Weighted Anderson clusters for the spin-½ Heisenberg chain of linked triangles

Each cell n ∈ ℤ has spins aₙ, bₙ and cₙ of length ½ (ħ = 1), and

H = Σₙ [aₙ·bₙ + bₙ·cₙ + aₙ·cₙ + 0.25 cₙ·aₙ₊₁].

Bound the ground-state energy per cell, e, by sharing each coupling among its copies in a finite cluster, equally and then optimally.

Gaps come from the printed, rounded bounds.

If the translates of K add up to H, then e is at least K's lowest level. All bounds are verified and rounded outwards. On the consecutive sites a₁, b₁, c₁, a₂ (written a₁…a₂), equal shares give

K = a₁·b₁ + b₁·c₁ + a₁·c₁ + (1/4) c₁·a₂.

For total spin 0, with a₁ + b₁ of length 0 or 1, the matrix is [[−15/16, 0], [0, −11/16]]. The sectors of K begin at −0.9375 for total spin 0 (2 multiplets), −0.781 for 1 (3) and 0.8125 for 2 (1). So e ≥ −0.9375.

On a₁…b₂, equal shares give

K = (1/2) (a₁·b₁ + a₂·b₂) + b₁·c₁ + a₁·c₁ + (1/4) c₁·a₂.

The sectors of K begin at −1.2583 for total spin ½ (5 multiplets), −0.782 for 3/2 (4) and 0.8125 for 5/2 (1). So e ≥ −1.259.

The lowest multiplet has ⟨a₁·b₁⟩ = 0.25 and ⟨a₂·b₂⟩ = −0.74. To first order, moving part of a positive coupling to a copy with a higher mean raises the level. Optimizing and rounding gives

K = 0.9 a₁·b₁ + 0.1 a₂·b₂ + b₁·c₁ + a₁·c₁ + 0.25 c₁·a₂.

The sectors of K begin at −(61 + 2√19)/80 ≈ −0.8715 for total spin ½, −0.781 for 3/2 and 0.8125 for 5/2. So e ≥ −0.872.

Matrix-product states of bond dimension χ give e ≤ −0.8447 (χ = 2), −0.8490 (χ = 4) and −0.8508 (χ = 8 to 48). For 13 of the 30 clusters tried, picked by their results, the table has the lower bound with equal shares, that level's total spin, and the bound with optimized shares. A gap is the distance to −0.8508 as a fraction of |e| ≈ 0.8508.

cluster | spins | states | equal shares | total spin | gap | optimized | gap | time
a₁…a₂ | 4 | 16 | −0.9375 | 0 | 10% | −0.9375 | 10% | 0.01 s
c₁…a₃ | 5 | 32 | −0.870 | ½ | 2.3% | −0.870 | 2.3% | 0.01 s
a₁…c₂ | 6 | 64 | −0.9375 | 0 | 10% | −0.870 | 2.3% | 0.02 s
a₁…a₃ | 7 | 128 | −0.873 | ½ | 2.6% | −0.8598 | 1.1% | 0.03 s
c₁…a₄ | 8 | 256 | −0.879 | 0 | 3.3% | −0.8597 | 1.0% | 0.07 s
a₁…c₃ | 9 | 512 | −0.877 | ½ | 3.1% | −0.8560 | 0.61% | 0.08 s
a₁…a₄ | 10 | 1024 | −0.880 | 0 | 3.4% | −0.8558 | 0.59% | 0.2 s
b₁…b₄ | 10 | 1024 | −1.256 | 0 | 48% | −0.8577 | 0.81% | 0.3 s
c₁…c₄ | 10 | 1024 | −0.880 | 0 | 3.4% | −0.8558 | 0.59% | 0.2 s
c₁…a₅ | 11 | 2048 | −0.863 | ½ | 1.4% | −0.8546 | 0.45% | 0.3 s
a₁…c₄ | 12 | 4096 | −0.881 | 0 | 3.5% | −0.8544 | 0.42% | 0.8 s
a₁…a₅ | 13 | 8192 | −0.865 | ½ | 1.7% | −0.8535 | 0.32% | 1 s
c₁…a₆ | 14 | 16384 | −0.868 | 0 | 2.0% | −0.8534 | 0.31% | 3 s

So −0.8534 ≤ e ≤ −0.8508. The lower bound comes from the row c₁…a₆, by a separate certificate that is not printed. Optimized, a₁…a₃ already beats the −0.863 of eleven spins with equal shares. The cluster b₁…b₄, which cuts a₁·b₁, a₁·c₁ on the left and b₄·c₄, a₄·c₄ on the right, leaves an optimized gap of 0.0069, which is 1.4 times the 0.0050 of a₁…a₄, which cuts c₀·a₁ on the left and a₄·b₄, a₄·c₄ on the right. On c₁…a₅ optimizing gains 0.0084. With the rest kept equal, reweighting aₙ·bₙ, bₙ·cₙ and aₙ·cₙ alone recovers 43% of the unrounded gain; cₙ·aₙ₊₁ alone, 81% (separate gains need not add up).

On c₁…a₆, the rounded shares below, listed from left to right, prove e ≥ −0.8535. This cluster's −0.8534 in the table above uses the shares before rounding. At the optimum, some state of the lowest level gives all copies of a term one mean. The means are uncertified.

term | copies' means at equal shares | new shares | common mean at the optimum | trial state
aₙ·bₙ | −0.06, −0.71, −0.06, −0.71 | 0.133, 0.355, 0.364, 0.148 | −0.390 | −0.383
bₙ·cₙ | −0.71, −0.06, −0.71, −0.06 | 0.149, 0.365, 0.353, 0.133 | −0.390 | −0.383
aₙ·cₙ | 0.02, 0.02, 0.02, 0.02 | 0.142, 0.359, 0.358, 0.141 | 0.034 | 0.021
cₙ·aₙ₊₁ | −0.73, −0.12, −0.71, −0.12, −0.73 | 0.008, 0.066, 0.103, 0.065, 0.008 | −0.432 | −0.422

Periodic rings have the uncertified energies per cell −0.8394 for 3 cells (above [−0.8534, −0.8508]), −0.8536 for 4 (below) and −0.8453 for 5 (above).

With coupling J on cₙ·aₙ₊₁, the cluster a₁…b₂ has these rounded best shares. The upper bounds use χ ≤ 16.

J | equal-share bound | shares of aₙ·bₙ | e ≥ | e ≤
0.125 | −1.253 | 1, 0 | −0.84375 | −0.799
0.375 | −1.270 | 0.85, 0.15 | −0.933 | −0.904
0.5 | −1.285 | 0.8, 0.2 | −1.001 | −0.961
0.75 | −1.332 | 0.75, 0.25 | −1.144 | −1.081